18 spin-polarized electrons in a two-dimensional parabolic dot

N = 18 spin-polarized electrons have H = Σ½(pᵢ² + rᵢ²) + ΣV(rᵢⱼ) on ℝ², in oscillator units, with V = 4/r for each of 153 pair distances r. The ratio of the oscillator length to the effective Bohr radius is thus 4. E is the ground-state energy.

Bounds are rounded outwards (lower ones down, upper ones up), and the constants in the Onsager bound in the safe direction. Gaps come from the printed numbers.

Filling shells gives 1 × 1 + 2 × 2 + 3 × 3 + 4 × 4 + 5 × 5 + 3 × 6 = 73 for V = 0, of which 72 is internal. Keeping fractions x of the internal kinetic energy and y of the trap leaves 72√(xy).

Tangent: convexity in r² gives 1/r ≥ 3/(2 × 4.45) − r²/(2 × 4.45³). Over 153 pairs that uses 18 × 4/4.45³ = 0.81706 of the trap, so E ≥ 1 + 72√0.18294 + 918/4.45, at least 238.08.

Pairs: give them 0.2 of the kinetic energy and 0.86 of the trap, as 0.4p²/18 + 0.86r²/36 + 4/r each. Its levels are certified to be at least 1.4125 in odd states. So E ≥ 1 + 72√(0.8 × 0.14) + 153 × 1.4125 ≥ 241.20. Giving them everything, as Hall and Post do, yields 237.33.

Onsager: centre a countercharge 18 on the centre of mass, ρ = 0, with surface density ∝ √(5.9² − ρ²). In the plane its potential is at least 13.5π(1 − ρ²/69.62)/5.9, and its self-energy is 97.2π/5.9. Spreading each electron on a sphere of radius 5.9/√54 costs at most √54/5.9. As field energy is positive, ΣV + 0.826015 × ½Σρᵢ² ≥ 4 × (77.6346 − 22.4191) up to rounding, so E ≥ 1 + 72√0.173985 + 220.8620, at least 251.89.

From above, average the C(6, 3) determinants of least quanta at internal frequency Ω. By relative quanta q, with 1/r in units of √(πΩ/2):
q | pairs | ⟨1/r⟩ | product
1 | 3357/64 | 1/2 | 26.2266
3 | 807/16 | 3/8 | 18.9141
5 | 1047/32 | 5/16 | 10.2246
7 | 231/16 | 35/128 | 3.9478
9 | 189/64 | 63/256 | 0.7267
The sum is 60.0398, so the energy is 1 + 36(Ω + 1/Ω) + 300.9949√Ω, and Ω = 0.35 gives E ≤ 294.53.

Relative to the shift 294.53 − 73, the gaps are 25% for the tangent, 24% for pairs and 19% for Onsager, so 251.89 ≤ E ≤ 294.53.

For other N:
N | free | tangent point | tangent bound | radius | Onsager | Ω | upper
9 | 26 | 3.6 | 72.94 | 4.85 | 69.53 | 0.41 | 87.03
17 | 67 | 4.35 | 216.10 | 5.8 | 226.95 | 0.36 | 266.62
19 | 79 | 4.5 | 260.77 | 5.95 | 277.85 | 0.35 | 323.42
36 | 204 | 5.5 | 762.71 | 7.25 | 872.66 | 0.3 | 972.35